A particle in a polyiamond of 20 triangles

·· ·· ▲A ·· ▲B ·· ··
▼C ▲D ▼E ▲F ▼G ▲H ▼I
▲J ▼K ▲L ▼M ▲N ▼O ▲P
·· ▲Q ▼R ▲S ▼T ·· ··

These equilateral triangles of side 1 are joined along their common edges. Bound the lowest eigenvalue λ₁ of the continuum −∇² with hard walls. Where is the particle?

Bounds are rounded outwards (lower ones down, upper ones up), and the tabulated levels μ are rounded down. Gaps come from the printed bounds.

The area is 5√3, so Faber–Krahn gives λ₁ ≥ 2.097. Along the three lattice directions, chord lengths ℓ are at most (4, 4, 3) in F, G, L and M; (4, 3, 3) in D, E, H, K, N and O; (4, 3, 2) in R. Each chord costs at least π²/ℓ², |∇ψ|² is 2/3 of the three squared derivatives' sum, and no triangle, listed or not, has a smaller Σ1/ℓ² than the first, so λ₁ ≥ (2π²/3)(1/16 + 1/16 + 1/9) ≥ 1.553.

Crouzeix–Raviart functions are linear on each triangle and match only at edge midpoints. Their lowest level μ obeys μu = 16u − 4s, where s sums u over the other edges of an edge's two triangles. By Collatz–Wielandt, the largest s/u for any positive u on the 22 inner edges bounds μ from below:

edge | u | s | s/u ≤
AE | 39 | 60 + 76 = 136 | 3.488
BG | 38 | 75 + 56 = 131 | 3.448
CD | 34 | 60 + 58 = 118 | 3.471
DE | 60 | 39 + 34 + 58 + 76 = 207 | 3.450
DK | 58 | 34 + 60 + 37 + 70 = 201 | 3.466
EF | 76 | 39 + 60 + 75 + 92 = 266 | 3.500
FG | 75 | 38 + 76 + 92 + 56 = 262 | 3.494
FM | 92 | 76 + 75 + 88 + 83 = 322 | 3.500
GH | 56 | 38 + 75 + 31 + 52 = 196 | 3.500
HI | 31 | 56 + 52 = 108 | 3.484
HO | 52 | 56 + 31 + 62 + 33 = 182 | 3.500
JK | 37 | 58 + 70 = 128 | 3.460
KL | 70 | 58 + 37 + 88 + 62 = 245 | 3.500
LM | 88 | 92 + 70 + 62 + 83 = 307 | 3.489
LR | 62 | 70 + 88 + 27 + 32 = 217 | 3.500
MN | 83 | 92 + 88 + 62 + 48 = 290 | 3.494
NO | 62 | 52 + 83 + 48 + 33 = 216 | 3.484
NT | 48 | 83 + 62 + 23 = 168 | 3.500
OP | 33 | 52 + 62 = 114 | 3.455
QR | 27 | 62 + 32 = 94 | 3.482
RS | 32 | 62 + 27 + 23 = 112 | 3.500
ST | 23 | 48 + 32 = 80 | 3.479

So μ ≥ 16 − 4×7/2 = 2, from EF, FM, GH, HO, KL, LR, NT and RS. Liu's bound 1/λ₁ ≤ 1/μ + (0.1893h)² allows for what such functions miss on triangles of side h. With h = 1 it gives λ₁ ≥ 1.866. From above, take a continuous piecewise linear ψ with these values on the lattice with h = 1/2, where dots lie on the wall:

             ·       ·
           ·   ·   ·   ·
 ·   ·   ·   5   ·   5   ·   ·   ·
   ·   4  10  13  13  10   4   ·
     ·  10  17  20  17  10   ·
   ·   5  13  20  19  12   4   ·
 ·   ·   ·  12  15  11   ·   ·   ·
       ·   4   8   7   ·
     ·   ·   ·   ·   ·

With Σψ² = 3532 and Σψψ′ = 8731 over neighbouring pairs, λ₁ ≤ 32(10596 − 8731)/(10596 + 8731) ≤ 3.088. On finer meshes, the same two methods give:

h | edges | μ | lower | upper | gap/upper | time
1/2 | 104 | 2.4594 | 2.406 | 3.080 | 22% | 10 ms
1/4 | 448 | 2.6156 | 2.600 | 2.838 | 8.4% | 20 ms
1/8 | 1856 | 2.6754 | 2.671 | 2.760 | 3.2% | 50 ms
1/16 | 7552 | 2.6989 | 2.697 | 2.733 | 1.3% | 0.4 s (also bounding λ₂ to λ₅)

Given λ₂ ≥ 6.13 from the last mesh, Lehmann–Goerisch with 2441 quartic functions narrows this to 2.71483 ≤ λ₁ ≤ 2.71497.

From the largest down, the probabilities in the best trial state, and in brackets those of the Crouzeix–Raviart eigenvector at h = 1 (both uncertified), are M 20.7% (16.3%), F 14.2% (13.9%), L 12.8% (11.5%), N 11.2% (9.2%), E 5.9% (7.4%), G 5.7% (7.1%), K 5.6% (6.5%), O 5.0% (5.3%), D 4.5% (5.4%), H 4.2% (4.8%), R 4.1% (3.9%), T 2.7% (2.0%) and the other eight together 3.4% (6.7%).